Diffusion coefficient of a lattice gas whose particles have two internal states

Each site of an infinite chain is empty (0) or holds one particle, in state X or Y. Strings of adjacent sites change at these rates:
X0 ⇌ 0X: 4 both ways
XY ⇌ YX: 1 both ways
X0 ⇌ 0Y: 1/2 both ways
0X ⇌ Y0: 1/2 both ways
In equilibrium the sites are independent, and 0, X, Y have probabilities 1/5, 2/5, 2/5. Particles are conserved, so there is no gap: if nothing else is conserved, hydrodynamics predicts that a wave of small wave number k relaxes at the rate Dk². Bound the Green–Kubo coefficient D.

Bounds are rounded outwards (lower ones down, upper ones up). Percentages come from the printed bounds, and the one after “at least” is rounded down.

The density is 4/5, and the particle number's variance per site is χ = 4/25. By the Varadhan–Spohn formula, Dχ is the infimum of ΣPc(d + δG)². The sum is over the forward moves, of probability P, rate c and particle displacement d, and δG is the change in any weighted count G of local patterns. G = 0 gives Dχ ≤ (2/25)(4) + (2/25)(1/2) + (2/25)(1/2) = 2/5, so D ≤ 5/2.

Upper bounds. Let N count a pattern, with * for any site. Scaling one count optimally removes b²/A, where b = ΣPc·d·δG and A = ΣPc·δG². For G = N(XY) − N(YX), the flux Pc splits by (d, δG), apart from (0, 0), as (−1, −1): 6/625, (−1, 0): 13/625, (−1, 1): 6/625, (0, −2): 4/625, (0, −1): 32/625, (1, −1): 6/625, (1, 0): 17/125, (1, 1): 102/625, (1, 2): 32/625. The distinct gains from a pattern of up to 3 sites that contains no 0, alone or less its mirror image:
G | b | A | D ≤
N(XY) | 16/125 | 144/625 | 2.056
N(XXY) | 32/625 | 0.1137 | 2.356
N(XY) − N(YX) | 32/125 | 296/625 | 1.636
N(XXY) − N(YXX) | 64/625 | 0.1679 | 2.110
Together, N(XY) − N(YX), N(X*Y) − N(Y*X) and N(XXY) − N(YXX) have A = [[7400,−3600,760], [−3600,7600,2280], [760,2280,2624]]/15625 and b = (32/125, 0, 64/625). The weights −A⁻¹b = (−0.629, −0.229, −0.229) remove b·A⁻¹b, and give D ≤ 1.349.

Lower bounds. Take other reversible rates a, of either sign, on the same moves, such that forward minus backward rates in a window equal h(window less its last site) − h(window less its first). Then ΣPa·δG = 0 for every G, and Cauchy–Schwarz gives Dχ ≥ (ΣPad)²/Σ(Pa²/c).
With each rule padded to 2 sites, take a = 1 for X0→0X, 1 for XY→YX, 1 for X0→0Y, −1 for 0X→Y0. Then h = 2[X] + [Y], where brackets test a pattern. So Dχ ≥ (6/25)²/(1/2), and D ≥ 18/25.
With each rule padded to 4 sites, take a = 20 for 0X00→00X0, 12 for 0X0X→00XX, 12 for 0X0Y→00XY, 12 for XX00→X0X0, 4 for XX0X→X0XX, 4 for XX0Y→X0XY, 12 for YX00→Y0X0, 4 for YX0X→Y0XX, 4 for YX0Y→Y0XY, 4 for 0XY0→0YX0, 4 for 0XYX→0YXX, 4 for 0XYY→0YXY, 4 for XXY0→XYX0, 4 for XXYX→XYXX, 4 for XXYY→XYXY, 4 for YXY0→YYX0, 4 for YXYX→YYXX, 4 for YXYY→YYXY, 5 for 0X00→00Y0, 9 for 0X0X→00YX, 9 for 0X0Y→00YY, 1 for XX00→X0Y0, 5 for XX0X→X0YX, 5 for XX0Y→X0YY, 1 for YX00→Y0Y0, 5 for YX0X→Y0YX, 5 for YX0Y→Y0YY, −5 for 00X0→0Y00, −1 for 00XX→0Y0X, −1 for 00XY→0Y0Y, −9 for X0X0→XY00, −5 for X0XX→XY0X, −5 for X0XY→XY0Y, −9 for Y0X0→YY00, −5 for Y0XX→YY0X, −5 for Y0XY→YY0Y. Then h = 25[*X*] − 12[*XX] − 12[*XY] + 5[*Y*] + 4[*YX] + 4[*YY] + 4[X*X] + 4[X*Y] − 12[XX*] + 8[XXX] + 8[XXY] + 4[XY*] − 8[XYX] − 8[XYY] + 4[Y*X] + 4[Y*Y] − 12[YX*] + 8[YXX] + 8[YXY] + 4[YY*] − 8[YYX] − 8[YYY]. So Dχ ≥ (172/125)²/(8528/625), and D ≥ 0.8672.

Optimizing over all patterns, or all such rates, within a window:
sites | independent choices of a | D ≥ | D ≤ | seconds
2 | 2 | 0.7222 | 1.636 | <0.01
3 | 2 | 0.7222 | 1.344 | 0.01
4 | 8 | 0.8687 | 1.216 | 0.08
5 | 16 | 0.8834 | 1.155 | 1
6 | 54 | 0.9524 | – | 0.5

So 0.9524 ≤ D ≤ 1.155, a width of 18% of the upper bound. The uncorrelated estimate G = 0 is too high by at least 116%. With the same rates at other densities (a on 5 sites, G on 4):
density | bound from G = 0 | D ≥ | D ≤
4/13 | 2.500 | 1.870 | 2.014
4/7 | 2.500 | 1.334 | 1.591
12/13 | 2.500 | 0.6462 | 1.010
36/37 | 2.500 | 0.5512 | 0.9244